A one-dimensional complex A₂B with contact forces

The real line holds two bosons A of mass 1 and charge −1 and one particle B of mass 1 and charge 4. H = Σpᵢ²/2mᵢ + Σgᵢⱼδ(xᵢ − xⱼ) over three pairs (ħ = 1), with the charges' products g(AA) = 1 and g(AB) = −4. Is A₂B stable, and where is the bottom E of its spectrum?

Decimal bounds, including those on the margin of stability, are rounded outwards (lower ones down, upper ones up). Percentages come from the printed bounds.

A pair of reduced mass μ has the cusp exp(−κ|x|), with κ = −μg: κ(AA) = −1 × 1/2 = −1/2 and κ(AB) = 4 × 1/2 = 2. So AB is bound at −½ × 2 × 4 = −4.

Hall–Post: the internal kinetic energy is the sum of the pairs' relative ones with weights (mᵢ + mⱼ)/3, and each weight divides that pair's energy. Dropping the AA repulsion leaves E ≥ −2 × 4/(2/3) = −12.

Barta: E is at least the least Hψ/ψ of any positive ψ. The product ψ of the three cusps cancels every δ, and decays in each gap at the rate a = Σκ of the pairs spanning it. With vᵢ = −∂ᵢ ln ψ/mᵢ, the two orderings up to reflection have
ordering | a | v | Hψ/ψ = −Σ½mv² | probability
AAB | 3/2, 4 | −3/2, −5/2, 4 | −9/8 − 25/8 − 8 = −49/4 | 3/7
ABA | 3/2, 3/2 | −3/2, 0, 3/2 | −9/8 − 9/8 = −9/4 | 4/7
The least value, in AAB, proves E ≥ −49/4 = −12.2500. The probabilities go as 1/Πa, halved for ABA with no separate mirror image, and averaging gives E ≤ −183/28 ≤ −6.5357.

The v need not be a gradient. Squaring ∂ᵢ + mᵢvᵢ proves E ≥ −max Σ½mv² whenever the separation speeds of two neighbours, before and after their exchange, add up to at least −2g: −2 for AA and 8 for AB. The optimum rounds to this, with v reversed and negated in mirror images.
ordering | v | Σ½mv²
AAB | −1.08, −2.08, 3.15 | 7.70765
ABA | −2.77, 0, 2.77 | 7.6729
In AAB, for instance, AA has 2 × (−1) = −2 and AB has 5.23 + 2.77 = 8 with ABA. Hence E ≥ −7.70765.

For an upper bound, let the rate in a gap depend freely on the two groups that it separates: a = 2 for A–AB and 3.6 for B–A₂.
ordering | probability | v | Σ½mv² | contacts Σga
AAB | 0.5263 | −2, −1.6, 3.6 | 9.760 | 2 − 14.4 = −12.4
ABA | 0.4737 | −2, 0, 2 | 4.000 | −8 − 8 = −16
The unrounded entries give E ≤ −7.0736, and sums of 3, 8 and 24 such functions, with identical particles told apart and then symmetrized, give −7.2178, −7.2510 and −7.2587 (0.75 s).

Against E ≤ −7.2587, relative gaps are 65% for Hall–Post, 69% for Barta and 6.0% for the unrounded v, whose bound is −7.6951 (7 ms). Dropping the AA repulsion lowers that to −8.575. Uncertified, the optimum's multipliers (and the trial state) give probability 0.638 (0.561) to AAB and 0.362 (0.439) to ABA, while ⟨δ⟩ is 0.69 (0.96) for AA and 2.01 (1.93) for AB.

Thresholds are −4 for A + AB and 0 for B + A₂. So A₂B is stable, by at least 3.2587 and at most 3.6951, against A + AB.